Two-dimensional H₂⁺ at a bond length of 3, odd in z: a lower bound from the local energy, built term by term

An electron moves in the xz plane around two fixed nuclei on the z axis: A, of charge 1, at z = −1.5, and B, of charge 1, at z = 1.5. Its distances are a from A and b from B. E is the lowest level that is odd in z. In atomic units, without the constant Coulomb energy between A and B,
  H = −∇²/2 + V, with V = −1/a − 1/b.
A large variational calculation gives E ≈ −2.31490 (computed), and the continuum for this symmetry starts at 0. The task is to prove a lower bound without a basis set.

The configurations are |a − b| ≤ 3 ≤ a + b. Let c = (a² + b² − 9)/(2ab), the cosine of the angle between the directions to A and B. Also z = (a² − b²)/6. The lowest state is unique and has no nodes beyond those that its symmetry forces, so it is χ times a function of a and b that is symmetric in a and b, where χ = z. As ∇²χ = 0, ∇²(χf) = χΔf, where Δf = ∇²f + 2∇χ·∇f/χ. Then
  |∇a|² = 1, |∇b|² = 1, ∇a·∇b = c, Δa = 3/(az) + 3/a, Δb = 3/b − 3/(bz).

The local energy of φ = χ exp(−S) is
  W = Hφ/φ = V + ΔS/2 − |∇S|²/2.
For any state ψ of this form, integration by parts gives ⟨ψ|H − W|ψ⟩ = ∫|∇ψ − ψ∇φ/φ|²/2 ≥ 0, so E ≥ inf W (Barta's inequality). Here S must be finite inside the region. It may have cusps, but no kink across a line, which would add a delta function to W. W is concave in the coefficients of S, so optimizing them is a convex problem with one constraint for each configuration, and only a few constraints are active. Adding a multiple of f to S changes W at the rate Δf/2 − ∇S·∇f. It can raise the best bound by at most its coefficient times the sum of these rates, weighted by the active constraints' Lagrange multipliers. Limits are for ε → 0⁺. Where W diverges, the constraint is that its leading coefficient is not negative, and the rates are those of that coefficient. The rates use the printed coefficients. Multipliers and optimized values are only computed. The multipliers add up to 1, apart from those where W diverges, and negligible ones are left out. “Proved” means that W ≥ the bound, with its denominators cleared, was verified rigorously for all configurations by Bernstein subdivision. Proved bounds are rounded down, and the gaps and their percentages come from the bounds and E as printed.

Start with S = α(a + b), for which
  W = 3α/(2az) − 3α/(2bz) + (3α − 2)/(2a) + (3α − 2)/(2b) − α² − α²c.
With α = 2, E ≥ −8 is proved, which leaves a gap of 5.7 to the computed E.
At the optimum, the active constraints are:
  (1) a = 1/ε + 3, b = 1/ε (far away, on the axis, on the side of B): W → −2α², multiplier 1
  (2) a = 3 + ε, b = ε (at B): εW → α/2 − 1, multiplier 16

Each new term comes from a scan of simple ones, with constants sized from the variational wave function. Every candidate in turn is added, with all the coefficients roughly optimized, and one is picked by how much of the gap it closes, with a penalty for a long Δf. The other candidates shown are sampled afterwards, favouring those that gain, but leaving out any that beat it or nearly tie. Pairs of the candidates shown are tried too, though some may be skipped. A pair is kept only if it looks clearly better than those tried that include the term picked and have no tiny coefficient. The search also tries dropping a term that it added earlier, or changing any constant in it. These tries are reported only when they are adopted.

Round 1. About 40 candidates are tried for a term βf, including these:
  f = ln(a² + b²), Δf = 4(9 + 2a² + 2b²)/(a² + b²)².
  f = (a − b)⁶, Δf = 6(63 − 8a² + 16ab − 8b²)(a − b)⁴/(ab).
  f = ln(3 + a² + b²), Δf = 4(21 + 2a² + 2b²)/(3 + a² + b²)².
  f = a² + b², Δf = 16. It makes ε²W → −8β² at a = 1/ε + 3, b = 1/ε, so β = 0.
  f = ln(2 + a) + ln(2 + b), Δf = 3/(az(2 + a)) + 3/(a(2 + a)) − 1/(2 + a)² − 3/(bz(2 + b)) + 3/(b(2 + b)) − 1/(2 + b)².
  f = ln(20 + (a − b)²), Δf = 2(540 − 71a² + 142ab − 71b² − 2a⁴ + 8a³b − 12a²b² + 8ab³ − 2b⁴)/(ab(20 + a² − 2ab + b²)²).
With all the coefficients optimized again:
  f | rates at (1), (2) | weighted sum | best β | bound
  ln(a² + b²) | 0, 0 | 0 | no gain (meaning under about 1% of what is left to gain)
  (a − b)⁶ | 0, −730 | −12000 | −0.00050 | −3.9
  ln(3 + a² + b²) | 0, 0 | 0 | no gain
  ln(2 + a) + ln(2 + b) | 0, 0.25 | 4 | 5.2 | −2.7
  ln(20 + (a − b)²) | 0, −0.10 | −1.6 | −3.8 | −2.9
Keep ln(2 + a) + ln(2 + b), so that S = α(a + b) + β(ln(2 + a) + ln(2 + b)).
With β = 5 and α = −0.34, E ≥ −2.76 is proved, which leaves a gap of 0.45.
At the optimum, the active constraints are:
  (1) a = 3.154, b = 0.207 (on the side of B): multiplier 0.74
  (2) a = 2.8, b = 0.2 (between A and B, on the side of B): multiplier 0.26
Constraint (2) lies on a = 1.5 + 0.5ℓ, b = 1.5 − 0.5ℓ for some ℓ, where
  W = 6α/(ℓ(3 + ℓ)) + (3α − 2)/(3 + ℓ) + 6β/(ℓ(3 + ℓ)(3.5 + 0.5ℓ)) + 3β/((3 + ℓ)(3.5 + 0.5ℓ)) − 6α/(ℓ(3 − ℓ)) + (3α − 2)/(3 − ℓ) − 12β/(ℓ(3 − ℓ)(7 − ℓ)) + 6β/((3 − ℓ)(7 − ℓ)) − 2β/(7 − ℓ)² − β/(2(3.5 + 0.5ℓ)²) − (β/(3.5 + 0.5ℓ) − 2β/(7 − ℓ))²/2.

Round 2. About 35 candidates are tried for a term γf, including these:
  f = ln(0.5 + a) + ln(0.5 + b), Δf = 3/(az(0.5 + a)) + 3/(a(0.5 + a)) − 1/(0.5 + a)² − 3/(bz(0.5 + b)) + 3/(b(0.5 + b)) − 1/(0.5 + b)².
  f = ln(3 + a + b), Δf = 3/(az(3 + a + b)) − 3/(bz(3 + a + b)) + 3/(a(3 + a + b)) + 3/(b(3 + a + b)) − 2(1 + c)/(3 + a + b)².
  f = a² + b². It makes ε²W → −8γ² at a = 1/ε + 3, b = 1/ε, so γ = 0.
  f = a²/(2 + a²) + b²/(2 + b²), Δf = −8(20 + 10a² + 10b² − 4a⁴ + 13a²b² − 4b⁴)(4 + a² + b²)/((2 + a²)³(2 + b²)³).
  f = ln(2 + a²) + ln(2 + b²), Δf = 6/(z(2 + a²)) + 8/(2 + a²) − 4a²/(2 + a²)² − 6/(z(2 + b²)) + 8/(2 + b²) − 4b²/(2 + b²)².
  f = (a − b)², Δf = 6a/(bz) − 6b/(az) + 16 − 6a/b − 6b/a − 4c.
  f = (a − b)⁴, Δf = 12(15 − 2a² + 4ab − 2b²)(a − b)²/(ab).
With all the coefficients optimized again:
  f | rates at (1), (2) | weighted sum | best γ | bound
  ln(0.5 + a) + ln(0.5 + b) | −0.76, 0.31 | −0.48 | −0.51 | −2.53
  ln(3 + a + b) | −0.18, 0.45 | −0.016 | −7.2 | −2.63
  a²/(2 + a²) + b²/(2 + b²) | 0.38, 0.75 | 0.48 | 0.78 | −2.40
  ln(2 + a²) + ln(2 + b²) | −0.20, 1.7 | 0.29 | 0.97 | −2.50
  (a − b)² | −10, 13 | −4.0 | −0.079 | −2.47
  (a − b)⁴ | −160, 280 | −46 | −0.0038 | −2.67
Keep a²/(2 + a²) + b²/(2 + b²), so that S = α(a + b) + β(ln(2 + a) + ln(2 + b)) + γ(a²/(2 + a²) + b²/(2 + b²)).
With γ = 0.8, β = 4.75 and α = −0.366, E ≥ −2.399 is proved, which leaves a gap of 0.084.
At the optimum, the active constraints are:
  (1) a = 2.895, b = 0.564 (on the side of B): multiplier 0.68
  (2) a = 3.077, b = 0.104 (on the side of B): multiplier 0.32

Round 3. About 30 candidates are tried for a term δf, including these:
  f = (a − b)².
  f = ln(20 + (a − b)²).
  f = ln(5 + a²) + ln(5 + b²), Δf = 6/(z(5 + a²)) + 8/(5 + a²) − 4a²/(5 + a²)² − 6/(z(5 + b²)) + 8/(5 + b²) − 4b²/(5 + b²)².
  f = ln(a² + b²).
With all the coefficients optimized again:
  f | rates at (1), (2) | weighted sum | best δ | bound
  (a − b)² | 9.0, −24 | −1.6 | −0.014 | −2.385
  ln(20 + (a − b)²) | 0.32, −0.85 | −0.054 | −0.98 | −2.359
  ln(5 + a²) + ln(5 + b²) | 0.083, −0.27 | −0.030 | −0.40 | −2.388
  ln(a² + b²) | 0.12, −0.81 | −0.18 | −0.090 | −2.384
Keep ln(20 + (a − b)²), so that S = α(a + b) + β(ln(2 + a) + ln(2 + b)) + γ(a²/(2 + a²) + b²/(2 + b²)) + δ ln(20 + (a − b)²).
With δ = −1, γ = 0.53, β = 3.27 and α = 0.166, E ≥ −2.36 is proved, which leaves a gap of 0.045.
At the optimum, the active constraints are:
  (1) a = 3.5, b = 0.5 (on the axis, on the side of B): multiplier 0.52
  (2) a = 2.45, b = 0.65 (on the side of B): multiplier 0.25
  (3) a = 2.9125, b = 0.0875 (between A and B, on the side of B): multiplier 0.23

Round 4. Try other constants in the term a²/(2 + a²) + b²/(2 + b²), written as a²/(k + a²) + b²/(k + b²):
  k = 0.3: −2.388
  k = 1: −2.385
  k = 5: −2.348
  k = 10: −2.359
Keep k = 5, so that S = α(a + b) + β(ln(2 + a) + ln(2 + b)) + γ(a²/(5 + a²) + b²/(5 + b²)) + δ ln(20 + (a − b)²).
With δ = −1.74, γ = 0.86, β = 2.5 and α = 0.408, E ≥ −2.349 is proved, which leaves a gap of 0.034.
At the optimum, the active constraints are:
  (1) a = 3.44, b = 0.44 (on the axis, on the side of B): multiplier 0.35
  (2) a = 2.885, b = 0.115 (between A and B, on the side of B): multiplier 0.34
  (3) a = 3.17, b = 0.87 (on the side of B): multiplier 0.31

Round 5. About 20 candidates are tried for a term ηf, including these:
  f = ab/(10 + a + b).
  f = b/(2 + a) + a/(2 + b), Δf = −3/(bz(2 + a)) + 3/(b(2 + a)) − 3b/(az(2 + a)²) − 3b/(a(2 + a)²) − 2c/(2 + a)² + 2b/(2 + a)³ + 3/(az(2 + b)) + 3/(a(2 + b)) + 3a/(bz(2 + b)²) − 3a/(b(2 + b)²) − 2c/(2 + b)² + 2a/(2 + b)³.
  f = a²/(20 + a²) + b²/(20 + b²), Δf = 6/(z(20 + a²)) + 8/(20 + a²) − 6a²/(z(20 + a²)²) − 16a²/(20 + a²)² + 8a⁴/(20 + a²)³ − 6/(z(20 + b²)) + 8/(20 + b²) + 6b²/(z(20 + b²)²) − 16b²/(20 + b²)² + 8b⁴/(20 + b²)³.
  f = 1/(a + b), Δf = −1/(ab(a + b)).
  f = ln(3 + a² + b²).
One more from the sample is left out, because its weighted sum of rates is unreliable.
With all the coefficients optimized again:
  f | rates at (1), (2), (3) | weighted sum | best η | bound
  ab/(10 + a + b) | −0.23, 0.46, −0.33 | −0.026 | −0.88 | −2.334
  b/(2 + a) + a/(2 + b) | −0.35, 0.54, 0.20 | 0.12 | 0.17 | −2.329
  a²/(20 + a²) + b²/(20 + b²) | −0.257, 0.384, −0.156 | −0.0078 | −1.7 | −2.345
  1/(a + b) | 0.25, −0.50, 0.16 | −0.033 | −0.80 | −2.324
  ln(3 + a² + b²) | −0.92, 1.2, −0.40 | −0.038 | −0.56 | −2.338
Keep 1/(a + b), so that S = α(a + b) + β(ln(2 + a) + ln(2 + b)) + γ(a²/(5 + a²) + b²/(5 + b²)) + δ ln(20 + (a − b)²) + η/(a + b).
With η = −0.8, δ = −2.61, γ = 0.31, β = 0.983 and α = 0.8821, E ≥ −2.3243 is proved, which leaves a gap of 0.0094.
At the optimum, the active constraints are:
  (1) a = 3.116, b = 0.116 (on the axis, on the side of B): multiplier 0.26
  (2) a = 2.6, b = 1 (on the side of B): multiplier 0.22
  (3) a = 2.805, b = 0.195 (between A and B, on the side of B): multiplier 0.21
  (4) a = 3.8, b = 0.8 (on the axis, on the side of B): multiplier 0.2
  (5) a = 2.55, b = 0.45 (between A and B, on the side of B): multiplier 0.11

Round 6. About 16 candidates are tried for a term ζf, including these:
  f = b/(0.5 + a) + a/(0.5 + b), Δf = −3/(bz(0.5 + a)) + 3/(b(0.5 + a)) − 3b/(az(0.5 + a)²) − 3b/(a(0.5 + a)²) − 2c/(0.5 + a)² + 2b/(0.5 + a)³ + 3/(az(0.5 + b)) + 3/(a(0.5 + b)) + 3a/(bz(0.5 + b)²) − 3a/(b(0.5 + b)²) − 2c/(0.5 + b)² + 2a/(0.5 + b)³.
  f = (a − b)⁶.
  f = 1/(a² + b²), Δf = −72/(a² + b²)³.
  f = a²/(0.5 + a) + b²/(0.5 + b), Δf = 6/(z(0.5 + a)) + 8/(0.5 + a) − 3a/(z(0.5 + a)²) − 7a/(0.5 + a)² + 2a²/(0.5 + a)³ − 6/(z(0.5 + b)) + 8/(0.5 + b) + 3b/(z(0.5 + b)²) − 7b/(0.5 + b)² + 2b²/(0.5 + b)³.
  f = ln(a² + b²).
  f = ln(3 + a² + b²).
With all the coefficients optimized again:
  f | rates at (1), (2), (3), (4), (5) | weighted sum | best ζ | bound
  b/(0.5 + a) + a/(0.5 + b) | −10.6, 2.68, 10.5, 2.55, 8.73 | 1.5 | 0.0012 | −2.3226
  (a − b)⁶ | −6100, 390, 4000, −720, 1900 | −600 | −0.0000068 | −2.3208
  1/(a² + b²) | 0.141, 0.0111, −0.176, 0.0894, −0.220 | −0.0042 | −0.39 | −2.3232
  a²/(0.5 + a) + b²/(0.5 + b) | 0.040, −0.60, 3.2, −3.0, 1.8 | 0.15 | 0.013 | −2.3222
  ln(a² + b²) | −1.15, 0.130, 1.61, −1.16, 1.67 | 0.019 | 0.10 | −2.3226
  ln(3 + a² + b²) | −0.84, 0.14, 1.2, −0.94, 1.2 | 0.0084 | 0.15 | −2.3228
Keep (a − b)⁶, so that S = α(a + b) + β(ln(2 + a) + ln(2 + b)) + γ(a²/(5 + a²) + b²/(5 + b²)) + δ ln(20 + (a − b)²) + η/(a + b) + ζ(a − b)⁶.
With ζ = −0.000007, η = −1.1, δ = −2.79, γ = 0.19, β = 0.614 and α = 0.989, E ≥ −2.321 is proved, which leaves a gap of 0.0061.

In all, S = 0.989(a + b) + 0.614(ln(2 + a) + ln(2 + b)) + 0.19(a²/(5 + a²) + b²/(5 + b²)) − 2.79 ln(20 + (a − b)²) − 1.1/(a + b) − 0.000007(a − b)⁶
gives E ≥ −2.321. The gap is 0.11% of the first one, and 0.26% of the binding energy. Optimized, all the terms give −2.3208, and leaving out one that was added earlier would give:
  without ln(2 + a) + ln(2 + b): −2.362
  without a²/(5 + a²) + b²/(5 + b²): −2.336
  without ln(20 + (a − b)²): −2.385
  without 1/(a + b): −2.336